The vorticity at which a superconducting ring nucleates in a non-uniform field

The linearized Ginzburg–Landau operator H = (−i∇ − A)² acts on the continuum ring 1/3 < r < 1, with ∂ψ/∂r = 0 at r = 1/3 and ∂ψ/∂r = −½ψ at r = 1. The field is B = −2 + 4r², in the hole too, so A_φ = −r + r³. Which angular factor e^(imφ) has the lowest level E, and what is E?

Bounds are rounded outwards (lower ones down, upper ones up). Gaps come from the printed numbers.

The enclosed flux is Φ = −r² + r⁴ quanta, and sector m has the potential (m − Φ)²/r². Since −0.25 ≤ Φ ≤ 0, any m < −1 or m > 0 has a higher potential everywhere than the nearer of those two, and can't be lowest. Put r = 1/3 + (2/3)x and call the radial function f(x). For f > 0 obeying the boundary conditions, a sector's lowest level lies within the range of Hf/f (Barta). When its numerator and denominator are expanded in x^j(1 − x)^(n − j), with n the larger degree, Hf/f is a weighted mean of the ratios of their coefficients. Numerical solutions suggest separating the sectors at 2.1.

m = 0: Hf = [−(6561 + 13122x)f″ − 13122f′ + (256 + 1280x + 1344x² − 2048x³ − 3520x⁴ + 384x⁵ + 1792x⁶ + 512x⁷)f]/(2916 + 5832x), with f′(1) = −(1/3)f(1) and f′(0) = 0.
  f = 7 − x², f′ = −2x,
  Hf/f = (7457 + 30724x + 4576x² − 7808x³ − 12992x⁴ + 2368x⁵ + 8032x⁶ + 1600x⁷ − 896x⁸ − 256x⁹)/(10206 + 20412x − 1458x² − 2916x³).
The ratios are 7457/10206 ≈ 0.73, 97837/112266 ≈ 0.87, 518820/529254 ≈ 0.98, 1510884/1415718 ≈ 1.07, 2696382/2380914 ≈ 1.13, 3070710/2620026 ≈ 1.17, 2238516/1891026 ≈ 1.18, 1017684/864594 ≈ 1.18, 269001/227448 ≈ 1.18, 32805/26244 ≈ 1.25, all below 2.1.

m = −1: Hf = [−(6561 + 26244x + 26244x²)f″ − (13122 + 26244x)f′ + (21316 − 16352x − 3872x² + 21376x³ + 2752x⁴ − 6656x⁵ + 2560x⁶ + 4096x⁷ + 1024x⁸)f]/(2916 + 11664x + 11664x²).
  f = 3 + 2x² − 4x³ + 3x⁴ − x⁵, f′ = 4x − 12x² + 12x³ − 5x⁴,
  Hf/f = (18852 − 24528x + 186094x² − 40042x³ − 269677x⁴ + 312000x⁵ − 33792x⁶ + 27984x⁷ + 10848x⁸ − 12384x⁹ + 2816x¹¹ − 512x¹² − 512x¹³)/(4374 + 17496x + 20412x² + 5832x³ − 7290x⁴ − 7290x⁵ + 11664x⁶ − 5832x⁷).
The ratios are 18852/4374 ≈ 4.31, 220548/74358 ≈ 2.97, 1362214/571536 ≈ 2.38, 5779816/2636064 ≈ 2.19, 17648093/8150220 ≈ 2.17, 38909691/17847378 ≈ 2.18, 62283672/28489320 ≈ 2.19, 73127340/33586488 ≈ 2.18, 63683010/29269350 ≈ 2.18, 41479614/18640530 ≈ 2.23, 20151018/8438904 ≈ 2.39, 7059636/2571912 ≈ 2.74, 1607445/472392 ≈ 3.40, 177147/39366 ≈ 4.50, all above 2.1.

So the ground state has m = 0. Polynomials fitted to flatten Hf/f about the numerical energies, checked exactly, for it and for m = −1, which lies about 1.62 higher:
degree | E ≥ | E ≤ | m = −1 level ≥ | ≤ | E's gap/splitting | seconds
3 | 0.92 | 1.19 | 1.6 | 5.7 | 0.17 | 0.01
4 | 1.057 | 1.154 | 1.9 | 3.8 | 0.060 | 0.01
6 | 1.1053 | 1.1151 | 2.61 | 2.87 | 0.0060 | 0.01
8 | 1.11005 | 1.11087 | 2.715 | 2.747 | 5.1e-4 | 0.03
11 | 1.110460 | 1.110483 | 2.7297 | 2.7308 | 1.4e-5 | 0.03
15 | 1.11047150 | 1.11047166 | 2.7302451 | 2.7302549 | 9.9e-8 | 0.06

The candidate sectors' lowest levels are about 2.730 (m = −1) and 1.110 (m = 0).

The lowest sector as B is scaled:
factor | m | lower | upper
0.3 | 0 | 1.0262 | 1.0263
0.55 | 0 | 1.0459 | 1.0460
0.85 | 0 | 1.0847 | 1.0848
1 | 0 | 1.1104 | 1.1105
1.1 | 0 | 1.1298 | 1.1299